Dicke model of 10 qubits with a direct dipole coupling

N = 10 qubits with Pauli matrices X, Y, Z couple to an untruncated mode through q = a + a† and y = ΣXᵢ/√N. In units of a's quantum,
H = a†a + ΣZᵢ + 0.3qy − 0.1y².
Enclose the ground energy E over all spin sectors, and ⟨q²⟩.

Bounds and percentage ranges are rounded outwards (lower ends down, upper ends up). Gaps and percentage errors come from the printed numbers.

With |A|² = A†A, a†a = |a − a†|²/4 + q²/4 − 1/2, so the commuting coordinates x = (q, y) have the potential xᵀKx/4, with K = [1, 0.6; 0.6, −0.4]. The qubits' splitting is Δ = 2. If their total spin were an oscillator (Holstein–Primakoff), the squared frequencies would be the eigenvalues of diag(1, 2)(K + diag(0, 2)), so z² − 4.2z + 2.48 = 0 and z ≈ 0.711, 3.49. The unrounded roots estimate E as (Σ√z − 3)/2 − 10 ≈ −10.14449. A product state with ⟨X⟩ = 0, and each mode in its best Gaussian state, gives E ≤ −10.10000. Ritz's method on 891 permutation-symmetric states about it gives E ≤ −10.14256, a gain of C ≈ 0.0426.

From below, subtract |A|²/4 for one operator A on each mode and each qubit, as if the ground state were a Gaussian in x.
For a: A = (a − a†) + 0.951q + 0.219y. Its commutator leaves (0.951 − 1)/2 = −0.0245.
For a qubit: A = −icY + 1.434(X − y/√10) + (0.308q + 1.267y)/√10. Its own X has the weight 1.434 + (1.267 − 1.434)/10 = 1.4173, so c = 2/1.4173 ≈ 1.411134 makes the commutator supply Z. In the sum over the group, Σ(X − y/√N)² = N − y² and its cross terms cancel, so the group costs 10(c² + 1.434²)/4 ≤ 10.11914.
Let W's rows be the linear forms in x that end each A. What is left of K is
K + diag(0, 1.434²) − WᵀW = [0.000735, 0.001495; 0.001495, 0.003106].
That is positive semidefinite, with the nonzero pivots 7.4e-4, 6.5e-5, so E ≥ −0.0245 − 10.11914 = −10.14364.

With more digits, and with parts of W left out:
restriction | lower bound | gap/C | time
no x in the mode's A (adiabatic) | −10.605 | 11 | 10 ms
W diagonal | −10.469 | 7.7 | 10 ms
no q in the qubits' A | −10.210 | 1.6 | 10 ms
no y in the mode's A | −10.163 | 0.48 | 10 ms
no restriction | −10.14273 | 0.0040 | 10 ms
The oscillator estimate is too low by 4.1% to 4.6% of C.

Re-optimized squares give H + 0.01q² ≥ −10.13173 and H − 0.01q² ≥ −10.15401. Subtracting E ≤ −10.14256 and dividing shows 1.083 ≤ ⟨q²⟩ ≤ 1.145 in the ground state, where a's vacuum has 1.

With one thing changed, and C taken afresh in each row:
change | product state's energy (⟨X⟩ = 0) | oscillator estimate | E | gap/C
mode–qubit couplings × 0.25 | −10.1000000 | −10.1078377 | [−10.1071141, −10.1071090] | 7.2e-4
× 0.5 | −10.100000 | −10.114754 | [−10.113868, −10.113851] | 0.0012
× 0.75 | −10.100000 | −10.126715 | [−10.125511, −10.125458] | 0.0021
× 1.5 | −10.1000 | −10.2044 | [−10.1997, −10.1985] | 0.012
× 2 | −10.1000 | −10.3455 | [−10.3170, −10.3073] | 0.047
each N × 4 | −40.100000 | −40.144492 | [−40.144038, −40.143991] | 0.0011
each N × 20 | −200.100000 | −200.144492 | [−200.144402, −200.144391] | 2.5e-4